Bounds from concavity in the Hubbard model on the chain at n = 3/5

Spin-½ electrons move on an infinite one-dimensional lattice. The bonds are j–(j+1). Each site has two bonds.

  H = −Σ_bonds t T_ij + Σ_sites U d_i,

with T_ij = Σ_σ (c†_iσ c_jσ + h.c.), n_i = n_i↑ + n_i↓ and d_i = n_i↑ n_i↓. Here t = 1 and U = 2. There are n = 3/5 electrons per site, and e is the ground-state energy per site. What do energy bounds at other values of U prove about w = ⟨∂H/∂U⟩ per site, in any ground state at U = 2?

Bounds on e and w are rounded outwards (lower ones down, upper ones up). Gaps come from the printed numbers.

Here w = ⟨d_i⟩, averaged over equivalent terms. The ground state at U = 2 is a trial state at any other U, so e(U) ≤ e(2) + (U − 2)w. A lower bound at a larger U therefore limits w from below, and one at a smaller U from above.

Lower bounds come from Anderson's argument. In a symmetry-averaged state equivalent terms have equal means, so one cell of H − μ Σ n_i has the same mean as any cluster operator h with the same total coefficient for each type of term. That mean is at least the lowest level of h over all particle numbers. The coefficients are optimized on the sites 0 1 2 3, and then on 0 1 2 3 4 5 6 7, there with T_ij and S_i·S_j allowed on further pairs (S_i the spin at i), in 8 s a point. Upper bounds are from matrix-product states of bond dimension up to 56. The gap between the two is given relative to the energy that the upper bound gains over uncorrelated sites, filled at random so as to minimize just the on-site terms. These have energy 0.

At U = 2, with sites numbered from 1 as listed, the coefficients on four sites, at μ = −0.58, round to
  h = −0.58(T_12 + T_34)/2 − 0.42 T_23 + 0.43(d_1 + d_4)/2 + 1.57(d_2 + d_3)/2 + 0.11(n_1 + n_4)/2 + 0.47(n_2 + n_3)/2.
With 0, 1, 2, … electrons the lowest levels are about 0.00, −0.38, −0.626, −0.625, −0.54, −0.10, 0.41, 1.65, 3.16. The proved minimum gives e ≥ −0.6265 − 0.58 × 0.6 = −0.9745. A separate certificate, not shown, has less rounded coefficients, and its own minimum over all particle numbers gives −0.9740.

At U = 4, the coefficients on four sites, at μ = −0.24, round to
  h = −0.58(T_12 + T_34)/2 − 0.42 T_23 + 0.96(d_1 + d_4)/2 + 3.04(d_2 + d_3)/2 + 0.02(n_1 + n_4)/2 + 0.22(n_2 + n_3)/2.
The levels are about 0.00, −0.48, −0.746, −0.746, −0.58, 0.02, 0.71, 2.38, 4.48. The proved minimum gives e ≥ −0.7457 − 0.24 × 0.6 = −0.8897.

The table's other lower bounds, including all those on 8 sites, come from separate certificates that are not shown. Unless stated otherwise, what follows uses the better lower bound in each row.
U | lower bound, 4 sites | lower bound, 8 sites | upper bound | gap
0 | −1.1128 | −1.0506 | – | –
0.5 | −1.0709 | −1.0085 | – | –
1 | −1.0345 | −0.9718 | −0.9507 | 2.2%
1.5 | −1.0023 | −0.9399 | – | –
2 | −0.9740 | −0.9120 | −0.8905 | 2.4%
3 | −0.9267 | −0.8664 | – | –
4 | −0.8897 | −0.8313 | −0.8097 | 2.7%
6 | −0.8367 | −0.7821 | – | –
8 | −0.8015 | −0.7503 | – | –

The chords from U = 2 are:
  to 0: w ≤ (−0.8905 + 1.0506)/2 ≤ 0.081
  to 0.5: w ≤ (−0.8905 + 1.0085)/1.5 ≤ 0.079
  to 1: w ≤ (−0.8905 + 0.9718) ≤ 0.082
  to 1.5: w ≤ (−0.8905 + 0.9399)/0.5 ≤ 0.099
  to 3: w ≥ (−0.8664 + 0.8905) ≥ 0.024
  to 4: w ≥ (−0.8313 + 0.8905)/2 ≥ 0.029
  to 6: w ≥ (−0.7821 + 0.8905)/4 ≥ 0.027
  to 8: w ≥ (−0.7503 + 0.8905)/6 ≥ 0.023
So 0.029 ≤ w ≤ 0.079, from U = 4 and 0.5. The trial state has 0.052 (uncertified). With four sites the range is 0.014 to 0.112. The short chord to 3 is not the best, and over so small a step the gap 0.0215 amounts to 0.022 in w.

At U = 1 the best chords go to 3 and 0: w ≥ (−0.8664 + 0.9507)/2 ≥ 0.042 and w ≤ (−0.9507 + 1.0506) ≤ 0.100, against 0.069 in the trial state.
At U = 4 the best chords go to 8 and 2: w ≥ (−0.7503 + 0.8097)/4 ≥ 0.014 and w ≤ (−0.8097 + 0.9120)/2 ≤ 0.052, against 0.031 in the trial state.
These two ranges overlap, so they do not prove that w changes at all. Concavity also fills in the table: e(2.5) is at least the average of −0.9120 and −0.8664, so at least −0.8892, and at most −0.8905 + 0.5 × (0.079) ≤ −0.8510.